Quantum free energy of a two-particle Fermi–Pasta–Ulam chain at T = 1

With ħ and Boltzmann's constant 1, H = (p_x² + p_y²)/2 + V on the whole plane, and V = x² − xy + y² + x⁴ + y⁴ + (x − y)⁴. Bound F = −T ln Z, where Z = tr e^(−H/T).

Bounds are rounded outwards (lower ones down, upper ones up), and the gaps between them come from the printed numbers, unless stated otherwise.

Expanded, V = 2x⁴ − 4x³y + 6x²y² − 4xy³ + 2y⁴ + x² − xy + y².

Take a Gaussian state centred at 0 with covariances [1/4, 1/10; 1/10, 1/4] in position and [11/7, −2/7; −2/7, 11/7] in momentum. By Wick, ⟨x⁴⟩ = 3/16, ⟨x³y⟩ = 3/40, ⟨x²y²⟩ = 33/400, ⟨xy³⟩ = 3/40, ⟨y⁴⟩ = 3/16, ⟨x²⟩ = 1/4, ⟨xy⟩ = 1/10 and ⟨y²⟩ = 1/4, so ⟨H⟩ = 11/7 + 3/8 − 3/10 + 99/200 − 3/10 + 3/8 + 1/4 − 1/10 + 1/4 = 3663/1400. The covariances' product has eigenvalues (n + ½)² = 39/140, 9/20, and those Bose occupations give the entropy S = Σ[(n + 1)ln(n + 1) − n ln n] ≈ 0.6143. Any state has ⟨H⟩ − TS ≥ F (Gibbs–Bogoliubov), so F ≤ 2.0022.

Oscillator states |n,m⟩ of frequencies 3 and 3 have ⟨H⟩ = (1/3)n² + (2/3)nm + (1/3)m² + (5/2)n + (5/2)m + 7/3, whose lowest values are 2.333, 5.167, 5.167, 8.667, 8.667, 8.667. By Peierls's inequality their Boltzmann factors sum to at most Z, so all those with n, m ≤ 17 together give F ≤ 2.2173.

From below, V = (7/3)x² − (7/3)xy + (7/3)y² − 1/3 + P with P = (x² − 1/3)² + (y² − 1/3)² + (x² − 2xy + y² − 1/3)² ≥ 0. Dropping P lowers every level, and leaves a harmonic well with floor −1/3, Hessian [14/3, −7/3; −7/3, 14/3] and ω² = 7/3, 7. The floor plus Σ T ln(2 sinh(ω/2T)), about −0.333333 + 0.519048 + 1.249281, gives F ≥ 1.4349.

Golden–Thompson, tr e^(A+B) ≤ tr e^A e^B, puts F above its classical value: Z ≤ (T/2π) ∫e^(−V/T). The first factor is 0.15915, and interval arithmetic puts the integral at most 1.5897, so F ≥ 1.3743.

Jensen's inequality for paths about their centroid (Feynman–Hibbs) smears V with variance 1/(12T) = 1/12 into 2x⁴ − 4x³y + 6x²y² − 4xy³ + 2y⁴ + (5/2)x² − 3xy + (5/2)y² + 7/24. The same formula then bounds Z from below, with an integral of at least 0.8185, so F ≤ 2.0382.

Another split, picked for its gap in a larger basis, is V = 9x² − 9xy + 9y² − 12 + P with P = (x² − 2)² + (y² − 2)² + (x² − 2xy + y² − 2)². Now keep P, and let Π project on the harmonic well's states of few quanta. The levels of ΠHΠ bound F from above. Replacing P by the smaller PΠ(ΠPΠ)⁻¹ΠP (Bazley–Fox) bounds it from below, and changes only finitely many harmonic levels, so the rest sum exactly. Gaps are relative to the estimated mean energy above V's minimum, Δ ≈ 2.60.
quanta | states | F ≥ | F ≤ | gap/Δ | time
1 | 3 | −2.170 | 2.330 | 173% | <0.01 s
2 | 6 | 0.443 | 2.043 | 62% | <0.01 s
4 | 15 | 1.955 | 1.974 | 0.73% | <0.01 s
6 | 28 | 1.97036 | 1.97083 | 0.018% | <0.01 s
8 | 45 | 1.970522 | 1.970553 | 0.0012% | 0.01 s
12 | 91 | 1.9705316 | 1.9705320 | 1.5×10⁻⁵% | 0.03 s
With 15 states the first levels lie in [2.1696, 2.1706], [3.97, 4.01], [5.573, 5.580], [6.11, 6.13], [6.42, 7.72], [7.70, 9.03]. With the first split, 45 states would leave an unrounded gap of 0.047% of Δ. That split's harmonic bound beats the first row's lower bound.

These are the bounds on F over a range of temperatures, with each simple method's parameters chosen anew.
T | harmonic: F ≥ | classical: F ≥ | 91 states | Gaussian: F ≤ | Peierls: F ≤ | Hibbs: F ≤
2 | 0.019 | 0.475 | [0.879, 0.880] | 0.966 | 1.351 | 0.896
1 | 1.434 | 1.374 | [1.970, 1.971] | 2.003 | 2.218 | 2.039
1/2 | 1.731 | 1.270 | [2.156, 2.157] | 2.177 | 2.330 | 2.503
1/4 | 1.763 | 0.935 | [2.169, 2.170] | 2.189 | 2.332 | 3.960